Gap between bands −2 and −1 in the continuum model of graphene twisted by 1°, with a sublattice mass

Write wave vectors in the basis of two unit moiré reciprocal vectors, the second 60° anticlockwise of the first, so that G has integer entries and K = (1/3, 1/3). In one valley and in meV, layer 1 has 300 σ·p + 30 σz with p = k + G + K, and layer 2 has 300 σ·p with p = k + G − K. Tunnelling from 2 to 1 is T = Σ (60 + 120 σ·n) exp(iq·r), over q = (−1/3, −1/3), (2/3, −1/3), (−1/3, 2/3), where n is q's direction turned anticlockwise by 90°. Number the bands in order as …, −1, 1, …, continuing from the bare cones. Bound Δ = min E₋₁(k) − max E₋₂(k).

Bounds, including those on ‖W‖ and |k| below, are rounded outwards (lower ones down, upper ones up). Percentages and bounds on Δ come from the printed numbers.

T is 60 times one sum of three phases on its diagonal, and 120 times two others off it, and the three sums' squared sizes add up to 9. So W, which is all of H but the kinetic term, has ‖W‖ ≤ 3√(60² + 120²) + 30 ≤ 433.

H has no lowest level, so a truncated matrix A gives no bound by itself. In the window |E| < 120, and for |k| ≤ 0.578, an omitted wave keeps a margin d = 300(|G ± K| − 0.578) − 433 − 120. If every d is positive, the omitted block of H − E has an inverse between ±1/d, even while W is being switched on. So by the Schur complement, with N states kept, bands −2 and −1 lie between levels N/2 − 1 and N/2 of A − R and the same levels of A + R, where R = Σ W|p⟩⟨p|W/d over the omitted states. A bound counts only if it falls inside the window. Where a coarse search puts the edges:

states | least d | E₋₂ at (0, 1/12), in A | certified | E₋₁ at Γ, in A | certified
24 | 300(√(7/3) − 0.578) − 553 ≈ −268 | −48.32 | no bound | −26.01 | no bound
48 | 300(√(13/3) − 0.578) − 553 ≈ −102 | −46.72 | no bound | −25.18 | no bound
108 | 300(√(25/3) − 0.578) − 553 ≈ 140 | −46.748 | [−46.792, −46.699] | −24.86 | [−24.92, −24.79]
168 | 300(√(37/3) − 0.578) − 553 ≈ 327 | −46.748 | [−46.748, −46.747] | −24.856 | [−24.857, −24.855]

In A, E₋₂ is too low with 24 states and too high with 48 states, and E₋₁ is too low with 24 or 48 states. Threefold rotations leave 1/3 of the zone, a polygon with corners Γ = (0, 0), M′ = (1/2, −1/2), M = (0, 1/2), K′ = (2/3, −1/3) and K = (1/3, 1/3).

k | bare cones | E₋₂ | E₋₁
Γ | −173, −173 | [−47.9, −47.8] | [−24.9, −24.8]
M′ | −87, −87 | [−98.8, −98.7] | [−10.5, −10.4]
K | −173, 0 | [−99.0, −98.9] | [−9.1, −9.0]
K′ | −173, 0 | [−98.0, −97.8] | [−7.7, −7.6]

A is affine in k. On a triangle, the top Ritz value of A + R in the centre's states up to band −2 is convex, and so greatest at a corner. Six triangles give E₋₂ ≤ −20.5:

corners | top Ritz value there
Γ, (0, 1/4), (1/6, 1/6) | −33.1, −55.7, −65.8
Γ, M′, (1/3, −1/6) | −20.5, −93.1, −66.9
Γ, K′, K | −21.6, −78.4, −79.9
(0, 1/4), M, (1/6, 1/6) | −59.1, −96.5, −63.8
(1/6, 1/6), M, K | −66.7, −94.3, −94.4
(1/3, −1/6), M′, K′ | −66.7, −93.9, −93.3

For E₋₁, add to A − R a large multiple of the projector on the centre's states up to band −2. By its rank, the least eigenvalue is still at most the level that bounds E₋₁. That is concave, and so least at a corner. Six triangles give E₋₁ ≥ −41.2:

corners | least eigenvalue there
Γ, M, (1/6, 1/6) | −38.5, −22.3, −15.9
Γ, (1/3, −1/6), K | −41.2, −18.9, −30.9
Γ, M′, (1/3, −1/6) | −38.7, −23.3, −14.9
(1/6, 1/6), M, K | −17.0, −17.8, −13.7
(1/3, −1/6), M′, K′ | −16.3, −18.0, −12.3
(1/3, −1/6), K′, K | −16.5, −21.4, −33.6

Conversely, E₋₂ ≥ −46.6740 at about (0.070, −0.070), found by the bisection below, and E₋₁ ≤ −24.8552 at Γ, so Δ ≤ 21.8188. The slack is the distance to that, as a share of its size. Now bisect the worst cell repeatedly, each half keeping its parent's bound if that is better.

triangles | max E₋₂ ≤ | min E₋₁ ≥ | Δ ≥ | slack | time
6 + 6 | −20.5 | −41.2 | −20.7 | 195% | 0.4 s
24 + 24 | −46.2 | −26.3 | 19.9 | 8.8% | 2.1 s
100 + 100 | −46.6664 | −24.8564 | 21.8100 | 0.040% | 9.3 s

So 21.8100 ≤ Δ ≤ 21.8188 meV. Discarding the cells whose bounds rule them out puts the maximum within 0.19 of (0.07, −0.07) and the minimum within 0.0046 of Γ, up to symmetry.